First stop band of a dielectric stack of three layers

An infinite stack of period 1 has thicknesses d = 0.5, 0.3 and 0.2 and permittivities ε = 6, 2.25 and 1. Let ν be the period over the vacuum wavelength, and λ = (2πν)². At normal incidence −(p u′)′ = λ w u, with p = 1 and w = ε. Bound the edges ν₁ and ν₂ of the first gap.

Bounds are rounded outwards (lower ones down, upper ones up). Percentages come from the printed numbers, and those after “at least” are rounded down.

The edges are the two lowest antiperiodic eigenvalues λⱼ = 1/xⱼ, and by Hadamard's theorem the period's transfer matrix has (2 + tr T)/4 = Π(1 − λxⱼ). A layer with r = d/p, m = wd and φ² = λrm multiplies (u, pu′) by [[cos φ, r sin φ/φ], [−λm sin φ/φ, cos φ]]. The running product T is a power series with exact rational coefficients, shown here cut short and rounded:

through layer | r | m | T₁₁ | T₁₂ | T₂₁ | T₂₂
1 | 0.5 | 3 | 1 − 0.75λ + 0.09375λ² | 0.5 − 0.125λ | −3λ + 0.75λ² | 1 − 0.75λ + 0.09375λ²
2 | 0.3 | 0.675 | 1 − 1.7513λ + 0.42677λ² | 0.8 − 0.41075λ | −3.675λ + 1.5828λ² | 1 − 1.1888λ + 0.26716λ²
3 | 0.2 | 0.2 | 1 − 2.5063λ + 0.78332λ² | 1 − 0.66583λ | −3.875λ + 2.0079λ² | 1 − 1.3688λ + 0.37422λ²

The full, unrounded product has
(2 + tr T)/4 ≈ 1 − 0.96875 λ + 0.2893848 λ² − 0.03427028 λ³ + 0.002166160 λ⁴ − 8.497939×10⁻⁵ λ⁵ + …

The xⱼ are the Green's operator's eigenvalues, all positive, and Newton's identities give its traces sₙ = Σ xⱼⁿ:
s₁ = Σr Σm/4 = 1×3.875/4 = 0.96875
s₂ ≈ 0.96875 s₁ − 0.2893848 × 2 ≈ 0.3597070
s₃ ≈ 0.96875 s₂ − 0.2893848 s₁ + 0.03427028 × 3 ≈ 0.1709355
s₄ ≈ 0.96875 s₃ − 0.2893848 s₂ + 0.03427028 s₁ − 0.002166160 × 4 ≈ 0.08603472
s₅ ≈ 0.96875 s₄ − 0.2893848 s₃ + 0.03427028 s₂ − 0.002166160 s₁ + 8.497939×10⁻⁵ × 5 ≈ 0.04453369

Since x₁ ≤ s₁, ν₁ ≥ 0.161 (Lyapunov, Krein). The ratio sₙ/sₙ₋₁ bounds x₁ from below, being a weighted mean of the xⱼ. Likewise the roots of (s₃ − xs₂)(s₅ − xs₄) = (s₄ − xs₃)² are Ritz values, and bound x₁ and x₂ from below. From these s₂ to s₅, x² − 0.759508x + 0.121744 ≈ 0, so x₁ ≥ 0.52965 and x₂ ≥ 0.229. Each leaves less of s₅ for the other: x₁⁵ + x₂⁵ ≤ s₅, with x₂ ≤ x₁, gives x₁ ≤ 0.53519 and x₂ ≤ 0.310. The exact traces confirm all four. Without rounding, in terms of ν = 1/(2π√x), and ending at other traces, against a true gap of about 0.090085 (uncertified, from the roots of 2 + tr T):

last trace | ν₁ | ν₂ | share of the gap proved
1 | ≥ 0.161 | ≥ 0.228 | none
2 | [0.205, 0.262] | ≥ 0.244 | none
3 | [0.213, 0.231] | ≥ 0.251 | 22.2%
4 | [0.2162, 0.2229] | [0.262, 0.521] | 43.4%
5 | [0.2175, 0.2187] | [0.285, 0.332] | 73.6%
6 | [0.21788, 0.21799] | [0.3027, 0.3114] | 94.0%
7 | [0.2179164, 0.2179243] | [0.3071, 0.3086] | 99.0%
8 | [0.2179190, 0.2179197] | [0.30786, 0.30809] | 99.8%
9 | [0.2179192, 0.2179193] | [0.307982, 0.308017] | 99.98%

Nine traces take 12 ms and forbid 0.2179193 < ν < 0.307982, a band 34% as wide as its central frequency. By their upper bounds, the two edges supply at least 55% and 27% of s₁, and 88% and 11% of s₃. The travel time is Σ√(rm) ≈ 1.22 + 0.450 + 0.200, so Bragg's condition gives ν ≈ 0.267, inside the gap.